Is there a bond in the 5gδ state of an electron and the charges 1 and 2/3?

An electron in ℝ³ has H = −½Δ − 1/r_A − 2/(3r_B) in atomic units, with A and B fixed R apart. In ξ = (r_A+r_B)/R and η = (r_B−r_A)/R, the level that becomes 5g in the united atom, 5gδ, has axial angular momentum m = 2, no node in ξ and 2 nodes in η. With its energy E(R), does W = E + 2/(3R) have a well, or dip under its limit at infinite R?

Bounds are rounded outwards (lower ones down, upper ones up), with the well's depth rounded down and distances after "good to" up. The percentage comes from the printed numbers.

3dδ, 4fδ and 5gδ never cross, so at large R they end at −1/18 (n = 3 on A), −1/32 (n = 4 on A) and −2/81 (n = 3 on B), 5gδ with parabolic numbers n₁ = 0, n₂ = 0. There W ≈ −2/81 − 1/(3R) + 81/R³ (uncertified), which attracts at long range through the charges 1 and −1/3 of the fragments.

With E = −2p²/R², 2r_Ar_B(H−E) is the sum of X = −∂(ξ²−1)∂ + 4/(ξ²−1) + p²(ξ²−1) − (5/3)Rξ on ξ > 1 and Y = −∂(1−η²)∂ + 4/(1−η²) + p²(1−η²) − (1/3)Rη on |η| < 1. X's lowest eigenvalue α and Y's third β grow with p and cancel at the level, so 5gδ lies above a trial energy exactly when α + β > 0 there. On Laguerre and Legendre series, X and Y are diagonal plus a sum of squares. Dropping the squares beyond a cut gives exact floors under α and β, and zeroing the coefficients beyond it gives ceilings.
An uncertified scan of the curve suggests three distances, and their energies the trial value W = −0.0315, where p² = (1/3)R + 0.01575R²:
R = 30, p² ≈ 24.175: α ≥ −34.2 and β ≥ 34.8, so α + β ≥ 0.6.
R = 40, p² ≈ 38.533: α ≤ −43.8 and β ≤ 43.6, so α + β ≤ −0.2.
R = 50, p² ≈ 56.042: α ≥ −53.5 and β ≥ 53.8, so α + β ≥ 0.3.
So W is under −0.0315 at 40 but above it at 30 and 50, and has a minimum between. Shorter cuts at N Laguerre and L Legendre terms show how many that takes:
N | L | W(30) ≥ | W(40) ≤ | W(50) ≥ | well? | time
2 | 4 | −0.03975 | −0.02865 | −0.07846 | undecided | 8 ms
2 | 6 | −0.03305 | −0.03144 | −0.03607 | undecided | 8 ms
2 | 8 | −0.03103 | −0.03176 | −0.03158 | yes | 9 ms
3 | 10 | −0.03054 | −0.03182 | −0.03119 | yes | 9 ms

Closer triples narrow it. W(40) is at least 4.4×10⁻⁵ under W(38) and 2.6×10⁻⁵ under W(42). W(40.2) is at least 3.9×10⁻⁷ under W(40) and 2.9×10⁻⁷ under W(40.4). W(40.22) is at least 1.4×10⁻⁹ under W(40.2) and 5.4×10⁻⁹ under W(40.24). So a minimum lies within 0.02 of 40.22, where W ≤ −0.03182.

Here are more enclosures along 5gδ. The kinetic energy T, and W's slope, which the virial theorem gives as −(W+T)/R from unrounded values, are uncertified.
R | E | W + 2/81 | T | slope
24 | [−0.05517, −0.05516] | [−0.00271, −0.00269] | 0.0465 | −0.00080
32 | [−0.05190, −0.05189] | [−0.00638, −0.00636] | 0.0381 | −0.00022
40 | [−0.04850, −0.04849] | [−0.00715, −0.00713] | 0.0320 | −4×10⁻⁶
50 | [−0.04452, −0.04451] | [−0.00650, −0.00648] | 0.0258 | 0.00011
64 | [−0.04022, −0.04021] | [−0.00512, −0.00510] | 0.0247 | 8.0×10⁻⁵
100 | [−0.03465, −0.03464] | [−0.00330, −0.00328] | 0.0248 | 3.2×10⁻⁵
150 | [−0.03135, −0.03134] | [−0.00222, −0.00220] | 0.0247 | 1.5×10⁻⁵

To cover the gaps between these points, note that the product RE falls as R grows, with slope −T. So a floor under E at R keeps W ≥ −0.038 inwards as far as (RE + 2/3)/(−0.038):
E(150) ≥ −0.0314 gives RW ≥ −4.71 + 2/3, good to 107.
E(107) ≥ −0.034 gives RW ≥ −3.638 + 2/3, good to 79.
E(79) ≥ −0.0373 gives RW ≥ −2.9467 + 2/3, good to 61.
E(61) ≥ −0.041 gives RW ≥ −2.501 + 2/3, good to 49.
E(49) ≥ −0.0449 gives RW ≥ −2.2001 + 2/3, good to 40.4.
E(40.4) ≥ −0.0484 gives RW ≥ −1.95536 + 2/3, good to 34.
E(34) ≥ −0.0511 gives RW ≥ −1.7374 + 2/3, good to 28.2.
E(28.2) ≥ −0.0536 gives RW ≥ −1.51152 + 2/3, good to 22.3.
E(22.3) ≥ −0.0558 gives RW ≥ −1.24434 + 2/3, good to 15.3.
E(15.3) ≥ −0.0572 gives RW ≥ −0.87516 + 2/3, good to 5.5.
E(5.5) ≥ −0.0561 gives RW ≥ −0.30855 + 2/3, good to 0.
That is 11 steps. W ≥ −0.033 takes 27 steps (0.2 s). W ≥ −0.032 takes 69 steps (0.5 s).

So the least W for R ≤ 150 is in [−0.032, −0.03182], a gap of 2.5% of the depth 0.00712 that comes next. 5gδ is bound by at least 0.00712 hartree (0.19 eV) against −2/81. Multiplying both charges by t, at R/t, multiplies E by t² and the repulsion by t³, so it stays bound for t < 1 + 0.00712×40.22/(2/3), which is at least 1.42.